Proving Temple's hypothesis for ¹Σ⁺, ³Σ⁺ and ³Π in CHeH⁷⁺ (line, R = 0.5 bohr)

Two electrons move in the continuum around fixed nuclei: He, C and H lie on a line in that order, with spacing R, where R = 0.5. In atomic units Ĥ = h₁ + h₂ + 1/r₁₂, with h = −∇²/2 − 2/r_He − 6/r_C − 1/r_H. Energies omit the nuclear repulsion, 6/0.5 + 12/0.5 + 2/1 = 38. The point group is C∞v, of whose rotations about the z axis only multiples of 45° are used to sort the states. In each of the sectors ¹Σ⁺ (totally symmetric), ³Σ⁺ and ³Π (transforming like x), the levels are E₀ ≤ E₁ ≤ …, with each multiplet counted once. How much repulsion must a bound on E₁ keep for Temple's inequality to bound E₀?

Bounds are rounded outwards (lower ones and ρ down, upper ones up). Gaps and widths come from the printed numbers, and the gaps are rounded up.

For a normalized ψ of K symmetrized correlated Gaussians, λ = ⟨Ĥ⟩ is an upper bound and r = (Ĥ − λ)ψ is the residual. If λ < ρ ≤ E₁, then (Ĥ − E₀)(Ĥ − ρ) ≥ 0, which gives Temple's E₀ ≥ λ − ‖r‖²/(ρ − λ). Even with half its kinetic energy, h is certified to stay above −43. So with T the electrons' kinetic energy and any s > 0, Ĥ + c ≥ (T + s)/2 for c = 86 + s/2. Dividing the product by Ĥ + c discounts the residual's short wavelengths, and gives the weighted bound E₀ ≥ λ − μ(ρ + c)/(ρ − λ) for a certified μ ≥ 2⟨r|(T + s)⁻¹|r⟩. Both norms are rounded up far enough to cover the rounding of λ.

The states of h below −2.1 are counted by the eigenvalues above 1 of its Birman–Schwinger kernel. Expanding that in 1950 Sturmians, with a bound on the rest, shows that eigenvalue number 31 is at most 0.901, so there are only 30: 10×σ + 6×π + 3×δ + φ. Gaussian orbitals |i⟩ approximate those, and 5×σ + 3×π + δ more, marked °, allow for correlation. Bounds on their residuals prove h ≥ Σ eᵢ|i⟩⟨i| − 2.1(1 − P), where P projects on all 43. These are the main ones used below, with their radius about the centre of charge, their mean inverse distance from each kind of centre (which shows where they sit) and their e:

orbital | √⟨r²⟩ | ⟨1/r_He⟩ | ⟨1/r_C⟩ | ⟨1/r_H⟩ | e
1σ | 0.289 | 2.07 | 6.01 | 1.96 | −24.016
2σ | 0.640 | 2.85 | 2.04 | 1.57 | −10.610
1π | 0.731 | 1.44 | 1.82 | 1.33 | −8.434
3σ | 0.880 | 1.15 | 1.92 | 1.81 | −8.171
4σ | 1.2 | 1.24 | 1.09 | 1.26 | −4.936
2π | 1.3 | 1.01 | 0.99 | 0.98 | −4.526
5σ | 1.5 | 1.08 | 0.94 | 0.76 | −4.498
3π | 1.7 | 0.76 | 0.88 | 0.74 | −4.014
6σ | 1.8 | 0.63 | 0.89 | 0.83 | −3.869
4π | 2.1 | 0.59 | 0.57 | 0.59 | −2.570
5π | 2.5 | 0.56 | 0.55 | 0.55 | −2.532
9σ | 2.7 | 0.59 | 0.53 | 0.45 | −2.514
10σ | 3.1 | 0.40 | 0.51 | 0.49 | −2.255
11σ° | 1.6 | 1.95 | 1.36 | 2.11 | −0.593
7π° | 1.7 | 1.11 | 1.32 | 1.20 | −0.551
12σ° | 1.3 | 1.32 | 2.02 | 2.01 | −0.272
8π° | 1.2 | 1.84 | 1.84 | 1.40 | −0.046
13σ° | 1.3 | 2.69 | 1.84 | 1.09 | 0.062
14σ° | 0.61 | 3.18 | 3.03 | 2.44 | 3.951

Without repulsion a configuration has its bare energy, the sum of its e. A state with an electron outside P is only known to lie above −24.016 − 2.1 = −26.116, a ceiling on every bound from these orbitals. Bazley's projection restores part of the repulsion: by Cauchy–Schwarz, 1/r₁₂ is at least the operator that is (Q r₁₂ Q)⁻¹ on a set Q of configurations and 0 elsewhere, so that replacement lowers every level. A bound is set either by an eigenvalue of the matrix inside Q or by something left outside. Q starts from the lowest two configurations. Each later step adds the lowest one outside if that holds the bound down, and otherwise the one that gains most at that step. The first few give a certificate: with their bare energies D on a diagonal and a rounded matrix M ≥ Q r₁₂ Q, completing squares in D + M⁻¹ − x leaves as many negative ones as there are eigenvalues below x. That is done with the exact M⁻¹ and shown rounded, without terms under 0.0005, and rounding M and x can leave it a little below the table's row for the same configurations. The conclusions use each table's last row, and not these short certificates. Each table also shows how far below λ the two bounds on E₀ fall with that ρ, rounded up.

¹Σ⁺ has 15·16/2 (σ⊗σ) + 9·10/2 (π⊗π) + 4·5/2 (δ⊗δ) + 1·2/2 (φ⊗φ) = 176 configurations. With K = 256 (51 s), λ = −44.4119030, ‖r‖² = 5.27, s = 20, c = 96 and μ = 3.19×10⁻⁶.

added to Q | its bare energy | ρ set by | ρ | ρ − λ | Temple gap | weighted gap
nothing |  | 1σ 2σ | −34.63 | 9.7819030 | 0.539 | 0.0000201
(1σ)² | −24.016 − 24.016 = −48.032 | 1σ 2σ | −34.63 | 9.7819030 | 0.539 | 0.0000201
1σ 2σ | −24.016 − 10.610 = −34.626 | Q's matrix | −33.00 | 11.4119030 | 0.462 | 0.0000177
1σ 5σ | −24.016 − 4.498 = −28.514 | Q's matrix | −32.94 | 11.4719030 | 0.460 | 0.0000176
1σ 12σ° | −24.016 − 0.272 = −24.288 | Q's matrix | −32.91 | 11.5019030 | 0.459 | 0.0000175
1σ 9σ | −24.016 − 2.514 = −26.530 | Q's matrix | −32.87 | 11.5419030 | 0.457 | 0.0000175
1σ 14σ° | −24.016 + 3.951 = −20.065 | Q's matrix | −32.83 | 11.5819030 | 0.456 | 0.0000174
all 176 |  | Q's matrix | −32.69 | 11.7219030 | 0.450 | 0.0000173

Dropping the repulsion already gives ρ > λ. For the first three, with x = −32.942:

rows of M | rows of M⁻¹, to four decimals | diagonal of D + M⁻¹ − x
0.363  −0.043  −0.013 | 2.7813  0.2081  0.0516 | −12.3087
−0.043  0.621  −0.187 | 0.2081  1.6908  0.2193 | 0.0068
−0.013  −0.187  1.454 | 0.0516  0.2193  0.7164 | 5.1444

The quadratic form is about −12.309(v₁ − 0.017v₂ − 0.004v₃)² + 5.145(v₃ + 0.043v₂)² + 0.0009v₂². Outside Q nothing is below 1σ 3σ at −32.187, so E₁ ≥ −32.942, against the table's −32.94.

³Σ⁺ has 15·14/2 (σ⊗σ) + 9·8/2 (π⊗π) + 4·3/2 (δ⊗δ) = 147 configurations. With K = 256 (49 s), λ = −32.982058, ‖r‖² = 4.78, s = 20, c = 96 and μ = 2.59×10⁻⁵.

added to Q | its bare energy | ρ set by | ρ | ρ − λ | Temple gap | weighted gap
nothing |  | 1σ 3σ | −32.19 | 0.792058 | 6.04 | 0.002087
1σ 2σ | −24.016 − 10.610 = −34.626 | 1σ 3σ | −32.19 | 0.792058 | 6.04 | 0.002087
1σ 3σ | −24.016 − 8.171 = −32.187 | Q's matrix | −31.02 | 1.962058 | 2.44 | 0.000858
1σ 6σ | −24.016 − 3.869 = −27.885 | Q's matrix | −30.99 | 1.992058 | 2.40 | 0.000846
1σ 11σ° | −24.016 − 0.593 = −24.609 | Q's matrix | −30.97 | 2.012058 | 2.38 | 0.000838
1σ 10σ | −24.016 − 2.255 = −26.271 | Q's matrix | −30.95 | 2.032058 | 2.36 | 0.000830
1σ 13σ° | −24.016 + 0.062 = −23.954 | Q's matrix | −30.94 | 2.042058 | 2.35 | 0.000826
all 147 |  | Q's matrix | −30.87 | 2.112058 | 2.27 | 0.000799

Dropping the repulsion already gives ρ > λ. For the first three, with x = −30.984:

rows of M | rows of M⁻¹, to four decimals | diagonal of D + M⁻¹ − x
0.699  −0.022  −0.003 | 1.4319  0.0388  0.0076 | −2.2101
−0.022  0.857  −0.229 | 0.0388  1.2106  0.1599 | 0.0076
−0.003  −0.229  1.734 | 0.0076  0.1599  0.5978 | 3.6968

The quadratic form is about 3.697(v₃ + 0.002v₁ + 0.043v₂)² − 2.210(v₁ − 0.017v₂)² + 0.0013v₂². Outside Q nothing is below 1σ 4σ at −28.952, so E₁ ≥ −30.984.

³Π has 15·9 (σ⊗π) + 9·4 (π⊗δ) + 4·1 (δ⊗φ) = 175 configurations. With K = 256 (58 s), λ = −30.91192, ‖r‖² = 5.38, s = 20, c = 96 and μ = 7.83×10⁻⁵. This ψ also reaches ³Φ, which Bazley's bound puts above −26.116.

added to Q | its bare energy | ρ set by | ρ | ρ − λ | Temple gap | weighted gap
nothing |  | 1σ 2π | −28.542 | 2.36992 | 2.28 | 0.00223
1σ 1π | −24.016 − 8.434 = −32.450 | 1σ 2π | −28.542 | 2.36992 | 2.28 | 0.00223
1σ 2π | −24.016 − 4.526 = −28.542 | 1σ 3π | −28.030 | 2.88192 | 1.87 | 0.00185
1σ 3π | −24.016 − 4.014 = −28.030 | Q's matrix | −27.711 | 3.20092 | 1.69 | 0.00168
1σ 5π | −24.016 − 2.532 = −26.548 | Q's matrix | −27.681 | 3.23092 | 1.67 | 0.00166
1σ 8π° | −24.016 − 0.046 = −24.062 | Q's matrix | −27.645 | 3.26692 | 1.65 | 0.00164
1σ 7π° | −24.016 − 0.551 = −24.567 | Q's matrix | −27.642 | 3.26992 | 1.65 | 0.00164
all 175 |  | Q's matrix | −27.629 | 3.28292 | 1.64 | 0.00164

Dropping the repulsion already gives ρ > λ. For the first three, with x = −27.712:

rows of M | rows of M⁻¹, to four decimals | diagonal of D + M⁻¹ − x
0.752  −0.022  −0.208 | 1.3804  0.0224  0.1807 | −3.3576
−0.022  1.204  0.019 | 0.0224  0.8311  −0.0070 | 0.0011
−0.208  0.019  1.587 | 0.1807  −0.0070  0.6539 | 0.3359

The quadratic form is about −3.358(v₁ − 0.007v₂ − 0.054v₃)² + 0.346(v₃ − 0.017v₂)² + 0.0011v₂². Outside Q nothing is below 1σ 4π at −26.586, so E₁ ≥ −27.712, against the table's −27.711.

Below, E₀ is enclosed by λ and the smallest gap. Separate Ritz calculations bound E₁ from above. The width of E₀'s enclosure is given relative to the ionization energy (the ion's ground energy, from a separate trial function, less this level's upper bound: −24.014 + 44.411 = 20.397 for ¹Σ⁺, −24.014 + 32.982 = 8.968 for ³Σ⁺, −24.014 + 30.911 = 6.897 for ³Π).

sector | leading configurations of E₀ → E₁ (uncertified) | E₀ | width | E₁ | E₁ − E₀
¹Σ⁺ | (1σ)² (99%) → 1σ 2σ (98%) | [−44.4119203, −44.4119030] | 0.000085% | [−32.69, −32.592] | [11.721, 11.820]
³Σ⁺ | 1σ 2σ (over 99%) → 1σ 3σ (99%) | [−32.982857, −32.982058] | 0.0089% | [−30.87, −30.852] | [2.112, 2.131]
³Π | 1σ 1π (99%) → 1σ 2π (98%) | [−30.91356, −30.91192] | 0.024% | [−27.629, −27.602] | [3.282, 3.312]

The second Ritz value of ψ's Gaussians, −32.568 in ¹Σ⁺ and −27.516 in ³Π, is above E₁ and would be a false ρ. The lowest triplet is ³Σ⁺, as the same methods give ³Π ≥ −30.91356, ³Δ ≥ −27.398 and at least −26.116 in every other sector.